Intermediate Hamiltonians for the Hellmann pseudopotential

In the continuum in three dimensions, H = −½∇² + V(r) in atomic units, with V(r) = −1/r + 2e^(−r)/r. Bound the lowest level E with ℓ = 0 and with ℓ = 1, by splitting off a solvable Coulomb Hamiltonian H₀ and projecting the rest on N functions. Errors, in brackets, are relative to the binding energy.

Bounds are rounded outwards (lower ones down, upper ones up), and the Sturmians' κ and Z in the safe direction. Errors come from the printed numbers.

Write H = H₀ + W with W > 0. By Cauchy–Schwarz, W ≥ Σ|i⟩(B⁻¹)ᵢⱼ⟨j| for any N functions, where Bᵢⱼ = ⟨i|1/W|j⟩. Bazley takes H₀'s lowest eigenstates, so the levels are bounded below by those of an N×N matrix, but capped at the first level of H₀ that is left out. Ritz's upper bound uses ⟨i|W|j⟩ in place of B⁻¹. Integrals and eigenvalues are enclosed in interval arithmetic, and errors are measured from the middle of a validated node count's interval. The tables give that matrix's lowest eigenvalue, the cap, and the resulting bounds.

For ℓ = 0, −0.189922359 < E < −0.189922358, and the next level is between −0.07468 and −0.07467. The base potential −1.05/r leaves W = 0.05/r + 2e^(−r)/r. H₀'s levels begin −0.55125, −441/3200 and −49/800, and its first two reduced radial functions are r e^(−21r/20) and (1 − 21r/40)r e^(−21r/40). In the first, ⟨1/W⟩ ≈ 5.0722415, whose inverse 0.197151 replaces ⟨W⟩ = 390621/384400 ≈ 1.01618. For N = 2, with normalized functions, B ≈ [[5.07224, −7.65954], [−7.65954, 97.7437]] and B⁻¹ ≈ [[0.223613, 0.0175231], [0.0175231, 0.0116040]].
N | matrix's lowest | cap | lower | Ritz | lower, next level
1 | −0.3541 | −441/3200 | −0.355 (87%) | 0.465 (345%) | −0.1379 (85%)
2 | −0.3292 | −49/800 | −0.330 (74%) | −0.168 (12%) | −0.1247 (67%)
3 | −0.3218 | −441/12800 | −0.322 (70%) | −0.171 (10%) | −0.1229 (65%)
4 | −0.3188 | −0.02205 | −0.319 (68%) | −0.172 (9.4%) | −0.1222 (64%)
6 | −0.3163 | −9/800 | −0.317 (67%) | −0.172 (9.4%) | −0.1216 (63%)

The deeper base −4.3/r, tuned for N = 6, has the levels −9.245, −2.31125 and −1849/1800. In its lowest state, ⟨1/W⟩ ≈ 0.0763063, whose inverse 13.1051 replaces ⟨W⟩ = 1214879/57600 ≈ 21.0916. For N = 2, with normalized functions, B ≈ [[0.0763063, −0.0336861], [−0.0336861, 0.373145]] and B⁻¹ ≈ [[13.6490, 1.23218], [1.23218, 2.79116]].
N | matrix's lowest | cap | lower | Ritz | lower, next level
1 | 3.860 | −2.31125 | −2.32 (1120%) | 11.9 (6370%) | −2.32 (3010%)
2 | 0.1251 | −1849/1800 | −1.028 (441%) | 0.358 (288%) | −1.028 (1280%)
3 | −0.1726 | −0.5778125 | −0.578 (204%) | −0.159 (16%) | −0.578 (674%)
4 | −0.190190 | −0.3698 | −0.370 (95%) | −0.18924 (0.36%) | −0.370 (395%)
6 | −0.190355 | −1849/9800 | −0.19036 (0.23%) | −0.18962 (0.16%) | −0.189 (153%)
The cap sets the lower bound on E at N = 1, 2, 3 and 4.

Bound Coulomb states are not complete, but the Sturmians Sₙ, which are r e^(−κr) times Laguerre polynomials orthonormal in the weight 1/r, are. With a base −Z/r, they make H₀ + ½κ² diagonal, with entries κ(n + 1) − Z for n = 0, 1, …. Projecting W on Sₙ/r then proves E ≥ −½κ² if that diagonal plus B⁻¹ is positive, and no omitted entry is negative. Any Z ≥ 1 keeps W positive, and Z is taken about as large as the omitted entries allow. The Ritz column uses its own κ, at which −½κ² is its result. For N = 1, κ = 0.6186 and Z = 1.23 give the entries −0.6114 and 0.0072, and B⁻¹ ≈ 0.611488 lifts the first to 0.000088. For N = 2, κ = 0.61657 and Z = 1.84 give the entries −1.22343, −0.60686 and 0.00971. Then B ≈ [[0.7569394, −0.2090029], [−0.2090029, 0.9248502]], and the sum [[0.185601, 0.318421], [0.318421, 0.546355]] has determinant 0.000012.
N | κ | Z | lower | Sturmian Ritz | time
1 | 0.6186 | 1.23 | −0.1914 (0.78%) | −0.124 (35%) | 30 ms
2 | 0.61657 | 1.84 | −0.19008 (0.083%) | −0.18966 (0.14%) | 80 ms
3 | 0.616405 | 2.4 | −0.189978 (0.029%) | −0.18970 (0.12%) | 0.1 s
4 | 0.61634 | 3 | −0.189938 (0.0082%) | −0.18980 (0.064%) | 0.2 s
6 | 0.61631597 | 4.3 | −0.18992269 (0.00017%) | −0.1899140 (0.0044%) | 0.3 s
From below, two Sturmians beat the best result with six bound states.

For ℓ = 1, −0.106351103 < E < −0.106351102, and the next level is between −0.04970 and −0.04969. With the base −1.05/r, H₀'s levels begin −441/3200, −49/800 and −441/12800, and its first two reduced radial functions are r²e^(−21r/40) and (1 − 7r/40)r²e^(−7r/20). In the first, ⟨1/W⟩ ≈ 71.4796, whose inverse 0.0139900 replaces ⟨W⟩ ≈ 0.0492578. For N = 2, with normalized functions, B ≈ [[71.4796, −42.0112], [−42.0112, 233.939]] and B⁻¹ ≈ [[0.0156408, 0.00280881], [0.00280881, 0.00477903]].
N | matrix's lowest | cap | lower | Ritz | lower, next level
1 | −0.1238 | −49/800 | −0.124 (17%) | −0.088 (17%) | −0.0613 (23%)
2 | −0.1223 | −441/12800 | −0.123 (16%) | −0.0980 (7.9%) | −0.0564 (13%)
3 | −0.1217 | −0.02205 | −0.122 (15%) | −0.0993 (6.6%) | −0.0560 (13%)
4 | −0.1214 | −49/3200 | −0.122 (15%) | −0.0998 (6.2%) | −0.0558 (12%)
6 | −0.1212 | −441/51200 | −0.122 (15%) | −0.1003 (5.7%) | −0.0557 (12%)

The deeper base −3.6/r, tuned for N = 6, has the levels −1.62, −0.72 and −0.405. In its lowest state, ⟨1/W⟩ ≈ 0.457240, whose inverse 2.18704 replaces ⟨W⟩ = 42189237/13992050 ≈ 3.01523. For N = 2, with normalized functions, B ≈ [[0.4572399, −0.1966499], [−0.1966499, 1.300566]] and B⁻¹ ≈ [[2.33915, 0.353687], [0.353687, 0.822375]].
N | matrix's lowest | cap | lower | Ritz | lower, next level
1 | 0.5670 | −0.72 | −0.720 (577%) | 1.40 (1420%) | −0.720 (1350%)
2 | −0.0585 | −0.405 | −0.405 (281%) | −0.026 (76%) | −0.405 (715%)
3 | −0.10455 | −0.2592 | −0.260 (144%) | −0.1032 (3.0%) | −0.260 (423%)
4 | −0.1063632 | −0.18 | −0.180 (69%) | −0.106282 (0.065%) | −0.180 (262%)
6 | −0.1063740 | −81/800 | −0.106374 (0.022%) | −0.106322 (0.027%) | −0.1013 (104%)
The cap sets the lower bound on E at N = 1, 2, 3 and 4.

With Sturmians, the entries are κ(n + 2) − Z. For N = 1, κ = 0.4633 and Z = 1.38 give the entries −0.4534 and 0.0099, and B⁻¹ ≈ 0.453484 lifts the first to 0.000084. For N = 2, κ = 0.46145 and Z = 1.84 give the entries −0.9171, −0.45565 and 0.0058. Then B ≈ [[1.0808753, −0.10348679], [−0.10348679, 1.0663398]], and the sum [[0.0167533, 0.0906292], [0.0906292, 0.490933]] has determinant 0.000011.
N | κ | Z | lower | Sturmian Ritz | time
1 | 0.4633 | 1.38 | −0.10733 (0.92%) | −0.1008 (5.2%) | 60 ms
2 | 0.46145 | 1.84 | −0.10647 (0.11%) | −0.10538 (0.91%) | 0.1 s
3 | 0.461229 | 2.3 | −0.106367 (0.015%) | −0.10614 (0.20%) | 0.2 s
4 | 0.4612036 | 2.7 | −0.1063544 (0.0031%) | −0.106313 (0.036%) | 0.3 s
6 | 0.46119712 | 3.6 | −0.10635140 (0.00028%) | −0.10635027 (0.00078%) | 0.7 s
From below, three Sturmians beat the best result with six bound states.